Bounds on ground-state correlations in the pair-hopping model on the diamond chain with flux π at n = 1/2

Spin-½ electrons move on an infinite one-dimensional lattice with sites A, B and C in each cell. Each cell's bonds, with the far end's cell offset in brackets, are A–B, A–C, B–A(1), with t = 1; C–A(1), with t = −1. Coordination numbers are 4 for A, and 2 for B and C.

  H = Σ_bonds [−t T_ij − W P_ij] + Σ_sites U d_i,

with T_ij = Σ_σ (c†_iσ c_jσ + h.c.), n_i = n_i↑ + n_i↓, d_i = n_i↑ n_i↓ and P_ij = c†_i↑ c†_i↓ c_j↓ c_j↑ + h.c. Here W = −1 and U = −2. There are n = 1/2 electrons per site, or 3/2 per cell, and e is the ground-state energy per site. What can be proved about ⟨d(B0)⟩ and ⟨S(A0)·S(B0)⟩, with S_i the spin at i, and about other local means, in any ground state averaged over the translations and point symmetries of H? Sites are named by position, so B1 is site B of cell 1.

Bounds and proved ranges are rounded outwards (lower ends down, upper ends up), and a tiny safety margin can shift even round values. Percentages and ratios come from the printed numbers.

Averaging also over spin rotations changes none of the means bounded here. The state's expectation values (moments) have the given density, and obey four more kinds of constraint. Minimizing and maximizing a mean over all symmetric moments that do so is a semidefinite program, whose dual certifies the range. Symmetries may change signs of c, so within a type a hopping on a bond of opposite t counts with a minus sign.

Positivity: ⟨O†O⟩ ≥ 0 for every O on one bond, and for all linear combinations of the following. Operators are taken from windows: those of radius 0 to 4, counted in bonds, around the sites A0 B0 hold 2, 6, 9, 12 and 15 sites. The largest supplies c_i; b_i. That of radius 1 supplies S_i; {n_i, n_i²}; c_i c_i; c†_i c_j; c_i c_j; ñ_i c_j; S_i c_j; c†_i c_j c_j; S_i S_j; S_i c_l. Here a pair i, j is a bond; l is two bonds from i; ñ_i = n_i − 1; b_iσ = (2n_i,−σ − 1)c_iσ. Adjoints and all spin components are included. Positivity is also imposed for all O on the sites A0 B0 C0 A1. These involve 839 moments and give e ≥ −1.2097.

Energy: a ground state lies below every trial state. Uncorrelated sites, filled at random so as to minimize just the on-site terms, have energy −0.5. A BCS state (on-site pair amplitudes up to 0.34) gives e ≤ −1.0860. Matrix-product states of bond dimension 16, 40 and 100 give e ≤ −1.1782, −1.1801 and −1.1802. So the moments' energy is held below −1.1802.

Stationarity: ⟨[H, O]⟩ = 0 for every number-conserving O. A search among O of low degree gave 14 independent equations with no new moments, raising the bound to −1.2083. An example follows. We write X_ij = Σ_σ (c†_iσ c_jσ + h.c.) n_i,−σ and R_kij = c†_k↑ c†_k↓ (c_i↓ c_j↑ + c_j↓ c_i↑) + h.c.
O = Σ_σ c†_iσ c_jσ − h.c., with i = B1, j = A1, gives after merging equivalent terms
  −2⟨n(A1)⟩ + 2⟨n(B1)⟩ + 3⟨X(A1,B1)⟩ − 3⟨X(B1,A1)⟩ + ⟨T(B0,B1)⟩ − ⟨T(C0,B1)⟩ − ⟨R(B1,A1,C1)⟩ + ⟨R(A1,B1,A2)⟩ − ⟨R(B0,A1,B1)⟩ − ⟨R(C0,A1,B1)⟩ = 0.
From the best trial state's unrounded means these terms are about −2.05, 0.47, 1.02, 0.15, 0.02, 0.02, 0.09, 0.10, 0.09 and 0.09, which cancel to two decimals. Without stationarity, the moments found at the lowest and highest ⟨d(B0)⟩ make it 0.09 and −0.08.

Stability: the state is a ground state of H − μN for some chemical potential μ, so ⟨O†[H − μN, O]⟩ ≥ 0. This is imposed for linear combinations of one-site operators from the window of radius 1. Since μ is unknown, they have to conserve N. For Hermitian O it is the sum rule ⟨[O, [H, O]]⟩ ≥ 0:
  O = n(B0) gives 2⟨T(A0,B0)⟩ − 8⟨P(A0,B0)⟩ ≥ 0;
  O = d(B0) gives −2⟨P(A0,B0)⟩ + 2⟨X(B0,A0)⟩ ≥ 0;
  O = Sᶻ(B0) gives 0.5⟨T(A0,B0)⟩ ≥ 0.

The table has the proved ranges as constraints are added, and then as some are weakened again.
constraints | ⟨d(B0)⟩ | ⟨S(A0)·S(B0)⟩ | seconds
single bonds and energy | 0.000 to 0.240 | −0.2847 to 0.0205 | 0.1
positivity and energy | 0.030 to 0.205 | −0.0500 to 0.0000 | 7
+ stationarity | 0.034 to 0.165 | −0.0450 to −0.0048 | 7
+ stability | 0.034 to 0.165 | −0.0450 to −0.0048 | 7
all four, with the mean-field ceiling −1.0860 | 0.002 to 0.230 | −0.0723 to 0.0122 | 7
no energy ceiling | 0.000 to 0.317 | −0.1532 to 0.1251 | 5
no energy ceiling and no stability | 0.000 to 0.317 | −0.1570 to 0.1251 | 6
For ⟨d(B0)⟩, stationarity narrows the range by 25%. With no ceiling it is 2.4 times as wide. For ⟨S(A0)·S(B0)⟩, stationarity narrows the range by 20%. With no ceiling it is 6.9 times as wide.

With all constraints, the proved ranges are these, beside uncertified values.
mean | bonds apart | proved range | best trial state | mean field
⟨n(A0)⟩ | 0 | 0.740 to 1.106 | 1.027 | 1.091
⟨n(B0)⟩ | 0 | 0.197 to 0.380 | 0.237 | 0.205
⟨d(B0)⟩ | 0 | 0.034 to 0.165 | 0.067 | 0.017
⟨d(A0)⟩ | 0 | 0.290 to 0.488 | 0.437 | 0.413
⟨T(A0,B0)⟩ | 1 | 0.096 to 0.530 | 0.353 | 0.581
⟨T(B0,B1)⟩ | 2 | −0.230 to 0.339 | 0.016 | 0.117
⟨S(A0)·S(B0)⟩ | 1 | −0.0450 to −0.0048 | −0.0273 | −0.0497
⟨S(B0)·S(B1)⟩ | 2 | −0.045 to 0.022 | −0.004 | −0.007
⟨S(B0)·S(C0)⟩ | 2 | −0.030 to 0.009 | −0.003 | 0.000
⟨S(A0)·S(A1)⟩ | 2 | −0.069 to 0.025 | −0.001 | 0.000
⟨n(A0) n(B0)⟩ | 1 | 0.040 to 0.166 | 0.127 | 0.205
⟨n(A0) n(A1)⟩ | 2 | 0.156 to 1.244 | 0.975 | 1.189
⟨n(B0) n(C0)⟩ | 2 | 0.000 to 0.225 | 0.040 | 0.042
⟨n(B0) n(B1)⟩ | 2 | 0.000 to 0.343 | 0.047 | 0.048
⟨P(A0,B0)⟩ | 1 | −0.436 to −0.123 | −0.246 | −0.011

The sign of the spin correlation is antiferromagnetic for ⟨S(A0)·S(B0)⟩, and left open for ⟨S(B0)·S(B1)⟩, ⟨S(B0)·S(C0)⟩ and ⟨S(A0)·S(A1)⟩. The ranges prove, for instance, ⟨n(A0)⟩ > ⟨n(B0)⟩ and ⟨d(A0)⟩ > ⟨d(B0)⟩. They exclude the mean-field value of ⟨d(B0)⟩, ⟨T(A0,B0)⟩, ⟨S(A0)·S(B0)⟩, ⟨n(A0) n(B0)⟩ and ⟨P(A0,B0)⟩. The energy itself is known to 4.1% of the 0.6802 gained over the uncorrelated sites: −1.2083 ≤ e ≤ −1.1802.